Temple's bound by hand for the lowest S level of charges −3, −1, +7 with masses 3, 1, ∞

Particles 1, 2 and 3 have charges −3, −1, +7 and masses 3, 1, ∞, and move in continuous space. With ħ = 1,
H = p₁²/6 + p₂²/2 − 21/r₁ − 7/r₂ + 3/r₁₂,
where r₁ and r₂ are measured from particle 3.
The S sector has L = 0 and even parity. Its continuum starts at E∞ = −661.5, the 1s energy of the pair (1, 3). Enclose its lowest level E₁ with a single exponential, relative to the binding energy B = E∞ − E₁.

Bounds are rounded outwards (lower ones down, upper ones up). Gaps and the final percentages come from the printed numbers.

The next level. Removing the positive term 3/r₁₂ lowers the first levels to −686 (1s1s), −667.625 (1s2s) and −664.2222… (1s3s). On 1s1s and 1s2s, r₁₂ has the matrix D ≈ [0.21602, −0.079454; −0.079454, 0.85758], and by Cauchy–Schwarz 1/r₁₂ is at least the operator that is D⁻¹ on them and 0 elsewhere (Bazley's projection). Adding 3D⁻¹ to their energies gives [−671.6225, 1.3321; 1.3321, −664.0034], with eigenvalues −671.849 and −663.777. 1s3s and the higher states stay put, so, rounding down, E₂ ≥ −664.23. With no level in between, (H − E₁)(H + 664.23) ≥ 0, which is Temple's E₁ ≥ ⟨H⟩ − σ²/(−664.23 − ⟨H⟩) for a state with ⟨H⟩ < −664.23 and variance σ².

An uncorrelated function. Take φ = exp(−63r₁ − 1.5r₂), with θᵢ the angle at particle i:
Hφ/φ = −662.625 − 5.5/r₂ + 3/r₁₂.
Here ⟨1/r₂⟩ = 1.5 and ⟨1/r₁₂⟩ ≈ 1.4984, so ⟨H⟩ ≈ −662.6250 − 8.2500 + 4.4952 = −666.3798, which rounds up to −666.379. Also ⟨1/r₁₂²⟩ ≈ 4.4695, ⟨1/r₂²⟩ = 4.5 and ⟨1/(r₂r₁₂)⟩ = 16065/3698. The covariances of 1/r₂ and 1/r₁₂ are
[2.2500, 2.0966; 2.0966, 2.2243].
Weighted by the coefficients in Hφ/φ, the diagonal gives 68.06 + 20.02 and the cross terms −69.19, so σ² ≈ 18.89. Subtracting 18.89/2.149 gives −675.17 ≤ E₁ ≤ −666.379.

For scale, a separate calculation with 111 Hylleraas terms gives −669.6004 ≤ E₁ ≤ −669.5985, whose upper end gives B ≈ 8.10. These are several choices of exp(−αr₁ − βr₂ + γr₁₂), some tuned on a coarse grid:
choice | α, β, γ | E₁ ≤ | σ² | E₁ ≥ | gap/B
hydrogenic | 63, 7, 0 | −665.399 | 392 | −1001 | 41
tuned for ⟨H⟩ at γ = 0 | 63, 4, 0 | −669.58 | 41.1 | −677.27 | 0.95
tuned for Temple at γ = 0 | 63, 1.5, 0 | −666.379 | 18.89 | −675.17 | 1.1
tuned for ⟨H⟩ | 63, 4, 0 | −669.58 | 41.1 | −677.27 | 0.95
tuned for Temple | 63, 1.5, 0 | −666.379 | 18.89 | −675.17 | 1.1
exact cusps | 63, 7, 2.25 | −668.57 | 734 | −838 | 21

One more term, ψ = (1 + t f) exp(−63r₁ − 1.5r₂), with t chosen for the lower bound:
f | t | E₁ ≤ | σ² | E₁ ≥ | gap/B
(r₁₂ − r₂) | 0.022 | −666.379 | 18.82 | −675.14 | 1.1
The table leaves out f = r₁₂, r₁₂², r₁r₂ cos θ₃, (r₁ − r₂)², r₁r₂, r₁, r₂ and r₂², each of which removes under 3% of the lower bound's error. For f = (r₁₂ − r₂), in Lehmann's form, E₁ ≥ −664.23 + ‖(H + 664.23)ψ‖²/⟨ψ|H + 664.23|ψ⟩ ≈ −664.23 − (23.51 − 6.438t + 148.2t²)/(2.150 + 0.01071t − 0.1672t²), which at t = 0.022 is at least −675.14.

Measured from −669.5985, that function's upper bound is 40% of B higher and its lower bound 68% lower, against 200% without repulsion. Bazley's small matrix itself gives E₁ ≥ −671.85, which is 28% lower, and so beats every Temple bound from these one- and two-term functions.